The order of the low levels of Li₂H₂⁶⁺ (line with spacings R, 2R/3 and R, R = 1.25 bohr)

Two electrons move in the continuum around fixed nuclei: Li(1), H(1), H(2) and Li(2) lie on a line in that order, with spacings R, 2R/3 and R, where R = 1.25. In atomic units Ĥ = h₁ + h₂ + 1/r₁₂, with h = −∇²/2 − 3/r_Li(1) − 1/r_H(1) − 1/r_H(2) − 3/r_Li(2). Energies omit the nuclear repulsion, 1/0.8333 + 2·3/1.25 + 2·3/2.0833 + 9/3.3333 ≈ 11.580. The point group is D∞h, of whose rotations about the z axis only multiples of 45° are used to sort the states. Levels are numbered 1¹Σg⁺, 2¹Σg⁺, … in each sector. How much of their order can be proved?

Bounds are rounded outwards (lower ones down, upper ones up). Gaps come from the printed numbers.

The states of h below −1.62 are counted by the eigenvalues above 1 of its Birman–Schwinger kernel. Expanding that in 2024 Sturmians, with a bound on the rest, shows that eigenvalue number 25 is at most 0.974, so there are only 24: 6×σg + 4×σu + 3×πu + 2×πg + δg + δu. Gaussian orbitals |i⟩ approximate those, and 2×σu + 2×πu + πg + 2×σg more allow for correlation. Bounds on their residuals prove h ≥ Σ eᵢ|i⟩⟨i| − 1.62(1 − P), where P projects on all 34. These are the main ones used below, with their radius about the centre of charge, their mean inverse distance from each kind of centre (which shows where they sit) and their e:

orbital | √⟨r²⟩ | ⟨1/r_Li(1)⟩ | ⟨1/r_H(1)⟩ | e
1σg | 1.68 | 1.59 | 0.71 | −6.746
1σu | 1.70 | 1.64 | 0.67 | −6.716
2σg | 1.04 | 0.73 | 1.43 | −4.862
1πu | 1.68 | 0.56 | 0.72 | −3.378
2σu | 1.5 | 0.79 | 1.05 | −3.373
1πg | 2.0 | 0.62 | 0.58 | −2.969
3σg | 2.3 | 0.51 | 0.56 | −2.790

Without repulsion a configuration has its bare energy, the sum of its e. A state with an electron outside P is only known to lie above −6.746 − 1.62 = −8.366, a ceiling on every bound from these orbitals. Bazley's projection restores part of the repulsion: by Cauchy–Schwarz, 1/r₁₂ is at least the operator that is (Q r₁₂ Q)⁻¹ on a set Q of configurations and 0 elsewhere, so that replacement lowers every level. Here Q holds all 1156 products, and the true Ĥ in the same space gives upper bounds (44 s). Each gap is relative to the level's distance below the one-electron ion at −6.745.

level | leading configuration (uncertified) | its bare energy | lower | upper | gap
1¹Σg⁺ | (1σg)² 52% | −6.746 − 6.746 = −13.492 | −13.145 | −13.141 | 0.063%
1³Σu⁺ | 1σg 1σu over 99% | −6.746 − 6.716 = −13.462 | −13.145 | −13.140 | 0.078%
1¹Σu⁺ | 1σg 1σu 91% | −6.746 − 6.716 = −13.462 | −11.973 | −11.826 | 2.9%
2¹Σg⁺ | (1σu)² 47% | −6.716 − 6.716 = −13.432 | −11.970 | −11.824 | 2.9%
1³Σg⁺ | 1σg 2σg 98% | −6.746 − 4.862 = −11.608 | −11.033 | −11.024 | 0.21%
2³Σu⁺ | 1σu 2σg 98% | −6.716 − 4.862 = −11.578 | −11.001 | −10.990 | 0.26%
3¹Σg⁺ | 1σg 2σg 88% | −6.746 − 4.862 = −11.608 | −10.910 | −10.853 | 1.4%
2¹Σu⁺ | 1σu 2σg 88% | −6.716 − 4.862 = −11.578 | −10.904 | −10.850 | 1.3%
1³Πu | 1σg 1πu 88% | −6.746 − 3.378 = −10.124 | −9.662 | −9.656 | 0.21%
1¹Πu | 1σg 1πu 85% | −6.746 − 3.378 = −10.124 | −9.647 | −9.639 | 0.28%
1³Πg | 1σu 1πu 86% | −6.716 − 3.378 = −10.094 | −9.636 | −9.630 | 0.21%
1¹Πg | 1σu 1πu 82% | −6.716 − 3.378 = −10.094 | −9.635 | −9.629 | 0.21%
3³Σu⁺ | 1σg 2σu 96% | −6.746 − 3.373 = −10.119 | −9.514 | −9.490 | 0.87%
2³Σg⁺ | 1σu 2σu 96% | −6.716 − 3.373 = −10.089 | −9.493 | −9.468 | 0.92%
3¹Σu⁺ | 1σg 2σu 88% | −6.746 − 3.373 = −10.119 | −9.411 | −9.332 | 3.1%
4¹Σg⁺ | 1σu 2σu 88% | −6.716 − 3.373 = −10.089 | −9.384 | −9.309 | 2.9%
3³Σg⁺ | 1σg 3σg 75% | −6.746 − 2.790 = −9.536 | −9.175 | −9.169 | 0.25%
5¹Σg⁺ | 1σg 3σg 72% | −6.746 − 2.790 = −9.536 | −9.170 | −9.162 | 0.33%
4¹Σu⁺ | 1σu 3σg 67% | −6.716 − 2.790 = −9.506 | −9.160 | −9.152 | 0.33%
4³Σu⁺ | 1σu 3σg 68% | −6.716 − 2.790 = −9.506 | −9.159 | −9.153 | 0.25%
2³Πg | 1σg 1πg 81% | −6.746 − 2.969 = −9.715 | −9.154 | −9.136 | 0.75%
2³Πu | 1σu 1πg 82% | −6.716 − 2.969 = −9.685 | −9.133 | −9.115 | 0.76%

The same calculation puts every other level at −9.108 or above, so exactly 9·1 + 2·2 + 7·3 + 4·6 = 58 states lie lower, counting each level's spin and spatial degeneracy. The proved order is {1¹Σg⁺, 1³Σu⁺} < {1¹Σu⁺, 2¹Σg⁺} < 1³Σg⁺ < 2³Σu⁺ < {3¹Σg⁺, 2¹Σu⁺} < 1³Πu < 1¹Πu < {1³Πg, 1¹Πg} < {3³Σu⁺, 2³Σg⁺} < {3¹Σu⁺, 4¹Σg⁺} < {3³Σg⁺, 5¹Σg⁺} < {4¹Σu⁺, 4³Σu⁺, 2³Πg} < 2³Πu, with overlapping enclosures in braces. Repulsion puts 4³Σu⁺ below 2³Πu, although 1σu 3σg starts 0.179 above 1σu 1πg.

Separate Temple–Lehmann bounds with correlated Gaussians narrow 1¹Σg⁺ to [−13.1418584, −13.1418482], 1³Σu⁺ to [−13.1410574, −13.1410361], 1¹Σu⁺ to [−11.8389116, −11.8388434], 2¹Σg⁺ to [−11.836330, −11.836285] and 3¹Σg⁺ to [−10.85991, −10.85978]. That sharpens the order to 1¹Σg⁺ < 1³Σu⁺ < 1¹Σu⁺ < 2¹Σg⁺ < 1³Σg⁺ < 2³Σu⁺ < {2¹Σu⁺, 3¹Σg⁺} < 1³Πu < 1¹Πu < {1³Πg, 1¹Πg} < {3³Σu⁺, 2³Σg⁺} < {3¹Σu⁺, 4¹Σg⁺} < {3³Σg⁺, 5¹Σg⁺} < {4¹Σu⁺, 4³Σu⁺, 2³Πg} < 2³Πu.

Where one configuration makes up at least half of both a triplet and a singlet of the same symmetry, the best of these enclosures test Hund's rule. The means are those of the pure configuration in each spin:

configuration | levels | ⟨r₁₂⟩ | ⟨1/r₁₂⟩ | singlet − triplet | lower level
1σg 1σu | 1³Σu⁺, 1¹Σu⁺ | 3.23, 0.760 | 0.320, 1.82 | [1.3021245, 1.3022140] | triplet
1σg 2σg | 1³Σg⁺, 3¹Σg⁺ | 1.88, 1.79 | 0.606, 0.772 | [0.16409, 0.17322] | triplet
1σu 2σg | 2³Σu⁺, 2¹Σu⁺ | 1.92, 1.79 | 0.608, 0.739 | [0.086, 0.151] | triplet
1σg 1πu | 1³Πu, 1¹Πu | 2.23, 2.16 | 0.541, 0.598 | [0.009, 0.023] | triplet
1σu 1πu | 1³Πg, 1¹Πg | 2.23, 2.21 | 0.542, 0.586 | [−0.005, 0.007] | undecided
1σg 2σu | 3³Σu⁺, 3¹Σu⁺ | 2.02, 1.94 | 0.646, 0.810 | [0.079, 0.182] | triplet
1σu 2σu | 2³Σg⁺, 4¹Σg⁺ | 2.04, 1.96 | 0.636, 0.807 | [0.084, 0.184] | triplet
1σg 3σg | 3³Σg⁺, 5¹Σg⁺ | 2.67, 2.65 | 0.458, 0.507 | [−0.001, 0.013] | undecided
1σu 3σg | 4³Σu⁺, 4¹Σu⁺ | 2.68, 2.67 | 0.459, 0.503 | [−0.007, 0.007] | undecided